Blume–Capel model on the fcc lattice, with J₁, J₂, J₃, J₄ and D

The infinite fcc lattice consists of the integer points (x, y, z) with x + y + z even, with metric R² = x² + y² + z². Each site has a spin S = 0 or ±1, and H = Σ J SᵢSⱼ + Σ D Sᵢ², counting each pair once, with couplings labelled by symmetry class.

class | R² | example | pairs per site
1 | 2 | (0,0,0) to (1,1,0) | 6
2 | 4 | (0,0,0) to (2,0,0) | 3
3 | 6 | (0,0,0) to (2,1,1) | 12
4 | 8 | (0,0,0) to (2,2,0) | 6

Bound the ground-state energy per site, E₀, for (J₁, J₂, J₃, J₄, D) = (−3, −1, 1, 1, 7), (−20, 6, 4, 1, 34), (3, −3, 3, 2, 13) and (4, −1, 1, 1, 2).

With spatial averages Q = ⟨S²⟩ and C = ⟨SᵢSⱼ⟩, the energy per site is E = 6J₁C₁ + 3J₂C₂ + 12J₃C₃ + 6J₄C₄ + DQ. An inequality that holds in every state of a small cluster can be averaged over all the cluster's symmetry images. That makes it a linear constraint on these moments in any configuration, periodic or not. Below, a, b, c, … are the values on a cluster's sites, in order, and brackets give the classes of their pairs. Each step adds a constraint that the last optimum violates, and minimizes E again. The steps were picked from a wider search, with the final certificate known.

For (−3, −1, 1, 1, 7), E = 7Q − 18C₁ − 3C₂ + 12C₃ + 6C₄. Term by term, E ≥ −39 at the moments (Q, C₁, C₂, C₃, C₄) = (0, 1, 1, −1, −1).
On the pair a (0,0,0), b (1,1,0) [in class 1], the integer N = b−a has ⟨N⟩ = 0 and ⟨N²⟩ = 2Q − 2C₁, so N(N−1) ≥ 0 gives L₁ = Q − C₁ ≥ 0. It was −1 at the last optimum; now linear programming gives E ≥ −32 at (1, 1, 1, −1, −1).
On the triangle a (0,0,0), b (1,1,0), c (−1,0,1) [ab, ac in class 1; bc in 3], (2a−b−c)(2a−b−c−1) ≥ 0 gives L₂ = 3Q − 4C₁ + C₃ ≥ 0. It was −2; now E ≥ −23 at (1, 1/2, 1, −1, −1).
On (0,0,0), (2,0,0), (0,2,0) [ab, ac in 2; bc in 4], (b+c−2a)(b+c−2a−1) ≥ 0 gives L₃ = 3Q − 4C₂ + C₄ ≥ 0. It was −2; now E ≥ −43/2 at (1, 1/2, 1/2, −1, −1).
On (0,0,0), (1,1,0), (2,2,0) [ab, bc in 1; ac in 4], −ab + ac − bc ≥ −1 in all 3³ states, so L₄ = 1 − 2C₁ + C₄ ≥ 0. It was −1; now E ≥ −65/4 at (1, 1/2, 3/4, −1, 0).
On the sites of L₃, −ab − ac + bc ≥ −1 in all 3³ states, so L₅ = 1 − 2C₂ + C₄ ≥ 0. It was −1/2; now E ≥ −47/3 at (1/3, 0, 0, −1, −1).
On (0,0,0), (2,2,0) [in class 4], a² + b² + 2ab ≥ 0 in all 3² states, so L₆ = Q + C₄ ≥ 0. It was −2/3; now E ≥ −78/5 at (3/5, 1/5, 1/5, −1, −3/5).
On the rectangle a (0,0,0), b (2,0,0), c (0,1,1), d (2,1,1) [ac, bd in 1; ab, cd in 2; ad, bc in 3], N = a−b−c+d has ⟨N⟩ = 0 and ⟨N²⟩ = 4Q − 4C₁ − 4C₂ + 4C₃, so N(N−1) ≥ 0 gives L₇ = Q − C₁ − C₂ + C₃ ≥ 0. It was −4/5; now E ≥ −66/5 at (3/5, 1/5, −3/5, −1, −3/5).
On the centred triangle a (0,1,−1), b (−1,−1,0), c (0,0,0), d (1,0,1) [ac, bc, cd in 1; ab, ad, bd in 3], a² + b² + d² + 2ab − ac + 2ad − bc + 2bd − cd ≥ 0 in all 3⁴ states, so L₈ = Q − C₁ + 2C₃ ≥ 0. It was −8/5; now E ≥ −6 at (3/5, 1/5, 1/5, −1/5, −3/5).
The certificate is E + 6 = (11/2)L₄ + (1/2)L₅ + 2L₇ + 5L₈, in which no term is negative. From above, a search of periodic cells suggests S = −1 where z ≡ 0, 1 mod 4; otherwise S = +1 (4-site cell). Per cell SᵢSⱼ sums to 8 over 24, 4 over 12, −16 over 48 and −8 over 24 pairs, and the moments are (1, 1/3, 1/3, −1/3, −1/3), so E₀ = −6.
Relative to the ordering energy (a uniformly random configuration’s energy minus this one’s), 14/3 + 6 = 32/3, the gap went 309%, 244%, 159%, 145%, 96%, 91%, 90%, 68%, 0, and dropping one constraint reopens it to 71% (L₄), 4.7% (L₅), 11% (L₇) or 68% (L₈). The simpler choice of S = −1 where z ≡ 0 mod 3; S = +1 for 1; otherwise S = 0 (3-site cell) has moments (2/3, 0, 1/3, −1/3, 0), so the certificate's nonzero terms are L₄ = 1 and L₅ = 1/3, and it lies (11/2)·1 + (1/2)·(1/3) = 17/3 above the lower bound.

For (−20, 6, 4, 1, 34), E = 34Q − 120C₁ + 18C₂ + 48C₃ + 6C₄. With L₁ to L₈, E ≥ −74 at (1, 5/7, −1, −1/7, 3/7).
On the square a (1,−1,0), b (0,0,0), c (2,0,0), d (1,1,0) [ab, ac, bd, cd in 1; ad, bc in 2], N = a−b−c+d has ⟨N⟩ = 0 and ⟨N²⟩ = 4Q − 8C₁ + 4C₂, so N(N−1) ≥ 0 gives L₉ = Q − 2C₁ + C₂ ≥ 0. It was −10/7; now E ≥ −214/5 at (1, 3/5, 1/5, −1/5, 1/5).
On the sites of L₈, 2c² + ab − 2ac + ad − 2bc + bd − 2cd ≥ −1 in all 3⁴ states, so L₁₀ = 1 + 2Q − 6C₁ + 3C₃ ≥ 0. It was −6/5; now E ≥ −30 at (1, 1/3, −1/3, −1/3, −1/3).
On the centred square a (0,0,0), b (2,0,0), c (1,1,0), d (0,2,0), e (2,2,0), add these lines, whose means follow the arrows:
  −(ac + bc + cd + ce) → −4C₁
  ab + ad + be + de → 4C₂
  ae + bd → 2C₄
Over 3⁵ states the least sum is −2, so L₁₁ = 1 − 2C₁ + 2C₂ + C₄ ≥ 0. It was −2/3; now E ≥ −26 at (1, 1/2, 0, 0, 0).
The certificate is E + 26 = 6L₉ + 16L₁₀ + 6L₁₁ + 4(1 − Q). Take S = −1 where x + y − z ≡ 0, 2 mod 8; otherwise S = +1 (4-site cell). Per cell SᵢSⱼ sums to 12 over 24, 0 over 12, 0 over 48 and 0 over 24 pairs, which matches the optimum, so E₀ = −26.
Relative to the ordering energy, 68/3 + 26 = 146/3, the gap went 99%, 35%, 8.2%, 0, and dropping one constraint reopens it to 12% (L₉), 35% (L₁₀) or 8.2% (L₁₁). For general couplings the multipliers are (6J₄ − 3J₁ − 3J₂ − 12J₃)/2 on L₄, −3J₁ − 12J₃ − 6J₄ on L₉, 4J₃ on L₁₀, (3J₁ + 3J₂ + 12J₃ + 6J₄)/2 on L₁₁ and −3J₁ − 4J₃ − 6J₄ − D on (1 − Q). Varying J₄ alone, the proof holds for 1 ≤ J₄ ≤ 5/3.

For (3, −3, 3, 2, 13), E = 13Q + 18C₁ − 9C₂ + 36C₃ + 12C₄. With L₁ to L₁₁, E ≥ −53 at (1, −1, 0, −1, −1).
On (1,2,−1), (0,0,0), (2,1,1) [all pairs in class 3], ab + ac + bc ≥ −1 in all 3³ states, so L₁₂ = 1 + 3C₃ ≥ 0. It was −2; now E ≥ −127/4 at (1/2, −1, 1/4, −1/3, −1/2).
On the square a (0,0,0), b (2,0,0), c (0,2,0), d (2,2,0) [ab, ac, bd, cd in 2; ad, bc in 4], N = b+c−a−d has ⟨N⟩ = 0 and ⟨N²⟩ = 4Q − 8C₂ + 4C₄, so N(N−1) ≥ 0 gives L₁₃ = Q − 2C₂ + C₄ ≥ 0. It was −1/2; now E ≥ −30 at (0, −1, 0, −1/3, 0).
On a (0,0,0), b (2,2,0), c (0,1,1), d (1,2,1), e (2,0,2), f (1,1,2), add:
  3(c² + d² + f²) + 2(a² + b² + e²) → 15Q
  6(cd + cf + df) + 5(ac + bd + ef) → 33C₁
  5(ad + af + bc + bf + ce + de) → 30C₃
  4(ab + ae + be) → 12C₄
Over 3⁶ states the least sum is 0, so L₁₄ = 5Q + 11C₁ + 10C₃ + 4C₄ ≥ 0. It was −43/3; now E ≥ −132/19 at (1, 7/57, 7/57, −1/3, −43/57).
On the sites of L₁₄, add:
  3(a² + b² + e²) + 2(c² + d² + f²) → 15Q
  5(ac + bd + ef) + 4(cd + cf + df) → 27C₁
  5(ad + af + bc + bf + ce + de) → 30C₃
  6(ab + ae + be) → 18C₄
Over 3⁶ states the least sum is 0, so L₁₅ = 5Q + 9C₁ + 10C₃ + 6C₄ ≥ 0. It was −100/57; now E ≥ −19/3 at (2/3, 0, 1/3, −1/3, 0).
The certificate is E + 19/3 = (19/3)L₁₂ + (9/2)L₁₃ + (27/20)L₁₄ + (7/20)L₁₅. Take S = −1 where z ≡ 0 mod 3; S = +1 for 1; otherwise S = 0 (3-site cell). Per cell SᵢSⱼ sums to 0 over 18, 3 over 9, −12 over 36 and 0 over 18 pairs, which matches the optimum, so E₀ = −19/3.
Relative to the ordering energy, 26/3 + 19/3 = 15, the gap went 311%, 169%, 158%, 4.1%, 0, and dropping one constraint reopens it to 21% (L₁₂), 6.7% (L₁₃), 33% (L₁₄) or 4.1% (L₁₅). For general couplings the multipliers are (3J₂ + 3D − 6J₁ − 6J₄)/4 on L₈, (12J₃ − 3J₂ − 2D)/3 on L₁₂, −3J₂/2 on L₁₃, (18J₁ − 6J₂ − 42J₄ + 3D)/20 on L₁₄ and (9J₂ + 48J₄ − 12J₁ − 2D)/20 on L₁₅. Varying J₄ alone, the proof holds for 89/48 ≤ J₄ ≤ 2.

For (4, −1, 1, 1, 2), E = 2Q + 24C₁ − 3C₂ + 12C₃ + 6C₄. With L₁ to L₁₅, E ≥ −83/5 at (1, −1, 1, 1/5, 1).
On (0,0,0), (1,1,0), (1,0,1) [all pairs in class 1], ab + ac + bc ≥ −1 in all 3³ states, so L₁₆ = 1 + 3C₁ ≥ 0. It was −2; now E ≥ −37/4 at (1, −1/3, 3/4, −1/3, 1/2).
On the centred hexagon a (0,1,−1), b (1,2,−1), c (0,0,0), d (1,1,0), e (2,2,0), f (1,0,1), g (2,1,1), add:
  ab + ac + ad + bd + be + cd + cf + de + df + dg + eg + fg → 12C₁
  ae + af + bc + bg + cg + ef → 6C₃
  ag + bf + ce → 3C₄
Over 3⁷ states the least sum is −3, so L₁₇ = 1 + 4C₁ + 2C₃ + C₄ ≥ 0. It was −1/2; now E ≥ −7 at (1, −1/3, 1, −1/3, 1).
The certificate is E + 7 = (2/3)L₃ + 6L₁₇ + (1/3)(1 − C₂) + (2/3)(1 − C₄). Take S = −1 where y ≡ 0 mod 2; otherwise S = +1 (2-site cell). Per cell SᵢSⱼ sums to −4 over 12, 6 over 6, −8 over 24 and 12 over 12 pairs, which matches the optimum, so E₀ = −7.
Relative to the ordering energy, 4/3 + 7 = 25/3, the gap went 115%, 27%, 0, and dropping one constraint reopens it to 27% (L₁₇). Dropping just L₃ costs nothing. For general couplings the multipliers are D/3 on L₃, 2J₁ − 8J₃ on L₁₆, 6J₃ on L₁₇, (−9J₂ − 4D)/3 on (1 − C₂) and (18J₃ − 18J₄ + D)/3 on (1 − C₄). Varying J₂ alone, the proof holds for J₂ ≤ −8/9.

The searches whose results were kept took 1 s.